Band bottom of a hexagonal array of dots and antidots with plane group p3

A particle in the infinite continuum has H = −∇²/(4π²) + V. The cell is spanned by two unit vectors 120° apart. With centres in fractional coordinates, V = −6 in discs of radius 0.05 centred at (0, 0.2), (0.2, 0) and (0.8, 0.8); V = 6 in discs of radius 0.1 centred at (1/2, 0.45), (0.55, 0.05) and (0.95, 1/2); and V = 0 elsewhere. Bound its least energy E₀.

Bounds are rounded outwards (lower ones down, upper ones up), and each term in a sum's upper bound is rounded up. Percentage widths come from the printed numbers.

The discs fill f = 3×π×0.05²/(√3/2) ≈ 0.027207 and 3×π×0.1²/(√3/2) ≈ 0.108828 of the cell. So ⟨V⟩ ≈ 0.4897, its variance is σ² ≈ 4.6574, and −6 ≤ E₀ ≤ 0.490. Wave vectors are listed in the reciprocal basis, so exp(2πi G·r) is periodic for integers G = (h, j), and |G|² = (4/3)[h² + hj + j²]. The ground state is periodic, and every wave but the constant has kinetic energy t = |G|² ≥ 4/3. Temple's bound fails, since 4/3 − 6 doesn't exceed ⟨V⟩. Capping all those t at 4/3 lowers H to 4/3 + V minus 4/3 times the projector on the constant. So E is a lower bound if 4/3 + V − E is positive, with harmonic mean at least 4/3. At E = −4.713 that mean is 1/(0.027207/(4/3 − 1.287) + 0.108828/(4/3 + 10.713) + 0.863965/(4/3 + 4.713)) ≈ 1.3529.

The Fourier coefficients are V(G) = Σ V f F S, where F = 2J₁(x)/x at x = 2π|G| × radius, and S is the mean of exp(−2πi G·r) over the centres. Let w sum |V(G)|² over a set of equivalent G, so that by Parseval the w total σ². Off the constant, H ≥ t − 6, so by the Schur complement any E below −14/3 with Σ w/(t − 6 − E) ≤ ⟨V⟩ − E is a lower bound. Try E = −4.795, with F and w calculated from unrounded values:

G | count | t | x | F | S | w | w/(t − 1.205) ≤
(1, 0) | 6 | 4/3 | 0.36, 0.73 | 0.984, 0.936 | 0.539, −0.333 + 0.206i | 0.6005 | 4.6793
(1, 1) | 6 | 4 | 0.63, 1.26 | 0.951, 0.815 | −0.064 − 0.438i, −0.270 + 0.196i | 0.2854 | 0.1022
(2, 0) | 6 | 16/3 | 0.73, 1.45 | 0.936, 0.759 | −0.206, 0.873 | 1.291 | 0.3128
(1, 2) | 6 | 28/3 | 0.96, 1.92 | 0.889, 0.605 | −0.436 − 0.709i, −0.149 + 0.177i | 0.179 | 0.0221
(2, 1) | 6 | 28/3 | 0.96, 1.92 | 0.889, 0.605 | −0.436 − 0.709i, −0.391 − 0.569i | 0.1386 | 0.0171
(3, 0) | 6 | 12 | 1.09, 2.18 | 0.859, 0.514 | −0.206, −0.333 + 0.539i | 0.2378 | 0.0221
(2, 2) | 6 | 16 | 1.26, 2.51 | 0.815, 0.393 | −0.436 − 0.709i, 0.642 + 0.075i | 0.3754 | 0.0254
(1, 3) | 6 | 52/3 | 1.31, 2.62 | 0.801, 0.357 | −0.064 − 0.438i, −0.224 + 0.484i | 0.185 | 0.0115
(3, 1) | 6 | 52/3 | 1.31, 2.62 | 0.801, 0.357 | −0.064 − 0.438i, 0.018 + 0.150i | 0.0520 | 0.0033

The remaining 1.313, or 28% of σ², has t ≥ 64/3 and adds at most 0.0653. The total, 5.2611, is under ⟨V⟩ − E ≥ 5.2847, so E₀ ≥ −4.795, which is worse than −4.713.

Now keep all waves below t = Λ, and write [g] for a function's matrix in them. Schur's bound subtracts ([V²] − [V]²)/(Λ − 6 − E) from [V]. Capping the kinetic energy at Λ replaces [V] by [1/(Λ + V − E)]⁻¹ − Λ + E, since a positive g is at least [1/g]⁻¹. Either way, E is a lower bound if t plus that matrix has no eigenvalue below E.

waves | Λ | Ritz (upper) | Schur | capped | width/(⟨V⟩ − E₀) | time
1 | 4/3 | 0.49 | −5.46 | −4.72 | 865% | 5 ms
7 | 4 | 0.10 | −3.22 | −2.46 | 425% | 7 ms
19 | 28/3 | 0.00 | −0.62 | −0.51 | 85% | 7 ms
73 | 28 | −0.076 | −0.171 | −0.160 | 14% | 21 ms
199 | 76 | −0.108 | −0.122 | −0.121 | 2.2% | 0.1 s
595 | 676/3 | −0.1123 | −0.1149 | −0.1149 | 0.43% | 2.6 s

So −0.1149 ≤ E₀ ≤ −0.1123. The table's percentages take ⟨V⟩ − E₀ as 0.602. From 73 waves on, the width falls about as Λ^−1.7. The Ritz state has kinetic energy 0.46, and 11% and 1.3% of its weight in the two sets of discs, which fill 2.7% and 11%.

Second-order perturbation theory has Σw/t ≈ 0.4504 + 0.0714 + 0.2421 + 0.0192 + 0.0149 + 0.0198 + 0.0235 + 0.0107 + 0.0030, plus at most 0.0616. Its energy, in [−0.427, −0.365], is provably too low.

At other strengths:

V scaled by | ⟨V⟩ | capped, one wave | E₀ from 199 waves
−1 | −0.490 | −4.846 | [−1.726, −1.706]
0.25 | 0.122 | −0.311 | [0.0733, 0.0740]
1 | 0.490 | −4.713 | [−0.121, −0.108]
4 | 1.959 | −22.705 | [−6.38, −5.62]